A Delsarte–Yudin test of the axes through the tensor product of simplices with 6 and 8 vertices as a ground state of 1/(r² + 1) on ℝP³⁴

N = 48 undirected axes in ℝ³⁵ act as classical particles. Two at an angle θ have the distance r = sin θ. The energy E sums 1/(r² + 1) over all 1128 pairs, and E₀ is its minimum. The candidate is the axes through the tensor products of unit vectors to the vertices of regular simplices of 6 and 8 points.

Bounds are rounded outwards (lower ones down, upper ones up). Unlike other decimals, differences from a bound (also as percentages) use its printed value, and shares of the slack are rounded so that they add up.

Inner products multiply. Changing a factor contributes −1/5 and −1/7 respectively, in 5 and 7 ways. For axes these inner products are squared.

With t = cos²θ, a pair has f(t) = 1/(2 − t). The zonal polynomials of ℝP³⁴ are P₁ = (35t − 1)/34, P₂ = (481t² − 74t + 1)/408, P₃ = (22919t³ − 7995t² + 585t − 5)/15504, P₄ = (248583t⁴ − 148092t³ + 24682t² − 1148t + 7)/124032, P₅ = (240499t⁵ − 212205t⁴ + 60630t³ − 6450t² + 215t − 1)/82688, … Decimals are calculated from unrounded values, and then rounded.
t | partners n | f | P₁ | P₂ | P₃ | P₄ | P₅
1/1225 | 35 | 1225/2449 | −1/35 | 3457/1500625 | −0.00029204 | 4.9013×10⁻⁵ | −1.0023×10⁻⁵
1/49 | 7 | 49/97 | −1/119 | −31/40817 | 9323/38000627 | −5.9374×10⁻⁵ | 1.4280×10⁻⁵
1/25 | 5 | 25/49 | 1/85 | −31/10625 | 2303/5046875 | −6.6679×10⁻⁵ | 7.7605×10⁻⁶
So E/N = ½ Σ n f = 11.7971243. The candidate's structure factors S_k = 1 + Σ n P_k are S₁ = 0, S₂ = 110448/104125, S₃ = 0.99378, S₄ = 1.0010, S₅ = 0.99979, so it's a 1-design. Any configuration's S_k are sums of squares, and for h = Σ c_k P_k,
2E/N = 48c₀ − h(1) + Σ n (f − h) + Σ_(k≥1) c_k S_k.
A bound needs h ≤ f and c₁, c₂, … ≥ 0.

Interpolating f at its own 1/1225, 1/1225, 1/49, 1/49, 1/25, 1/25 gives Newton coefficients 1225/2449, 0.250204207, 0.126391816, 0.0638474121, 0.0325752102, 0.0166200052, and h = 0.507452754 + 0.263456966 P₁ + 0.12788371 P₂ + 0.0579311755 P₃ + 0.0228869251 P₄ + 0.00571426489 P₅. It proves E₀/N ≥ 11.6862, and misses the candidate by (c₂S₂ + c₃S₃ + c₄S₄ + c₅S₅)/2 ≈ 0.111.

With S₁ = 0 the 47 partners have the mean t = 13/1645, so Jensen's inequality suggests a tangent nearby. At t = 1/100, f = 100/199 and f′ = 10000/39601, so the tangent is h = 140600/277207 + (68000/277207) P₁. The slack f − h = (10000/39601)(t − 1/100)²/(2 − t) is nonnegative on [0, 1). Hence E₀/N ≥ (48c₀ − h(1))/2 = (48 × 140600/277207 − 29800/39601)/2, and
11.796599 ≤ E₀/N ≤ 11.797125.

These bounds differ by 0.000526, which is 0.41% of the 0.128 saved over random positions. Of the slack, 35.5% comes from t = 1/1225, 9.2% from t = 1/49 and 55.3% from t = 1/25. The candidate is not a ground state: numerical descent reaches a verified E/N ≤ 11.796645, which is below the candidate's E/N by 0.000479, or 91% of the gap. So 11.796599 ≤ E₀/N ≤ 11.796645.